The mixture A₄B₂ in a one-dimensional trap, with contact forces

Four bosons A of mass 2 and two bosons B of mass 3 move in ℝ, each with p²/2m + ½mx² (ħ = ω = 1). A pair at distance r has V = 0.5δ(r) for AA, V = δ(r) for AB and V = 0 for BB. E is the ground-state energy.

Bounds, including those on the pairs' levels, are rounded outwards (lower ones down, upper ones up). The gap and its percentage come from the printed numbers.

The total mass is 8 + 6 = 14. Post's identity makes H − 1/2 a sum of pair terms ½wp² + ½kr² + V, with k = mm′/14 and w = (m + m′)²/(14mm′). For gδ(r) the lowest level is η√(wk), where 2Γ(¾ − η/2)/Γ(¼ − η/2) = −γ and γ = g/(w³k)^¼.
pair | number | k | w | √(wk) | γ | η | level ≥
AA | 6 | 2/7 | 2/7 | 0.2857 | 1.750 | 1.0470 | 0.2991
AB | 8 | 3/7 | 25/84 | 0.3571 | 3.067 | 1.1941 | 0.4264
BB | 1 | 9/14 | 2/7 | 0.42857 | 0 | 0.50000 | 0.2142
So E ≥ 0.5 + 6 × 0.2991 + 8 × 0.4264 + 0.2142 = 5.9200.

The internal kinetic energy of A₄ and B₂ can be reshared, since any normalized mix of pᵢ − P/N, pⱼ − P′/N′ and two species' relative momentum is conjugate to r, with P and P′ their total momenta. A share s from N bosons of total mass M gives like pairs w = 4s/M, and n unlike pairs √w = Σ√(s(N − 1)²/Mn) + √((M + M′)²/14MM′n). A gives 0.49 (was 4/7) to AA and 0.51 (was 3/7) to AB; B gives 0.77 (was 4/7) to AB and 0.23 (was 3/7) to BB (20 ms to optimize).
pair | w, rounded down | √(wk) | γ | η | level ≥
AA | 0.49 × 1/2 ≥ 0.24500 | 0.2646 | 1.964 | 1.0789 | 0.2854
AB | [√(0.51 × 9/64) + √(0.77 × 1/48) + √(7/192)]² ≥ 0.34269 | 0.3832 | 2.7594 | 1.1684 | 0.4477
BB | 0.23 × 2/3 ≥ 0.15333 | 0.31396 | 0 | 0.50000 | 0.1569
Now E ≥ 0.5 + 6 × 0.2854 + 8 × 0.4477 + 0.1569 = 5.9509.

From above take exp(−½Σar²), with a = 0.18 for AA, 0.12 for AB and 0.79 for BB. A pair has ⟨r²⟩ = (1/2)R and ⟨δ⟩ = 1/√(πR), where R is its resistance in a network of conductances a. Modes within A have stiffness 4 × 0.18 + 2 × 0.12 = 0.96 and within B have stiffness 4 × 0.12 + 2 × 0.79 = 2.06. Energies are rounded up.
pair | R | (1/4)a(1/m + 1/m′) | (1/4)kR | ⟨V⟩ | all such pairs
AA | 2/0.96 ≈ 2.0833 | 0.0450 | 0.1489 | 0.1955 | 2.3364
AB | (3/4)/0.96 + (1/2)/2.06 + 1/0.9600 ≈ 2.066 | 0.0250 | 0.2214 | 0.3926 | 5.1120
BB | 2/2.06 ≈ 0.9709 | 0.1317 | 0.1561 | 0 | 0.2878
With the centre of mass, E ≤ 8.2362.

So 5.9509 ≤ E ≤ 8.2362. The gap 2.2853 is 53% of the trial state's Σ|⟨V⟩| = 4.31, and resharing gained little. Gaussians of the unrounded widths overshoot the reshared levels by totals of 0.5304 for AA, 1.6622 for AB and 0.0387 for BB, leaving 0.0540 for the trial state's extra kinetic energy and rounding.

Changing only AB gives:
V for AB | A's share to AB | Post | reshared | upper
−δ(r) | 0.924 | −10.857 | −6.708 | −1.366
0.5δ(r) | 0.4 | 5.394 | 5.397 | 6.525
2δ(r) | 0.6 | 6.308 | 6.418 | 11.072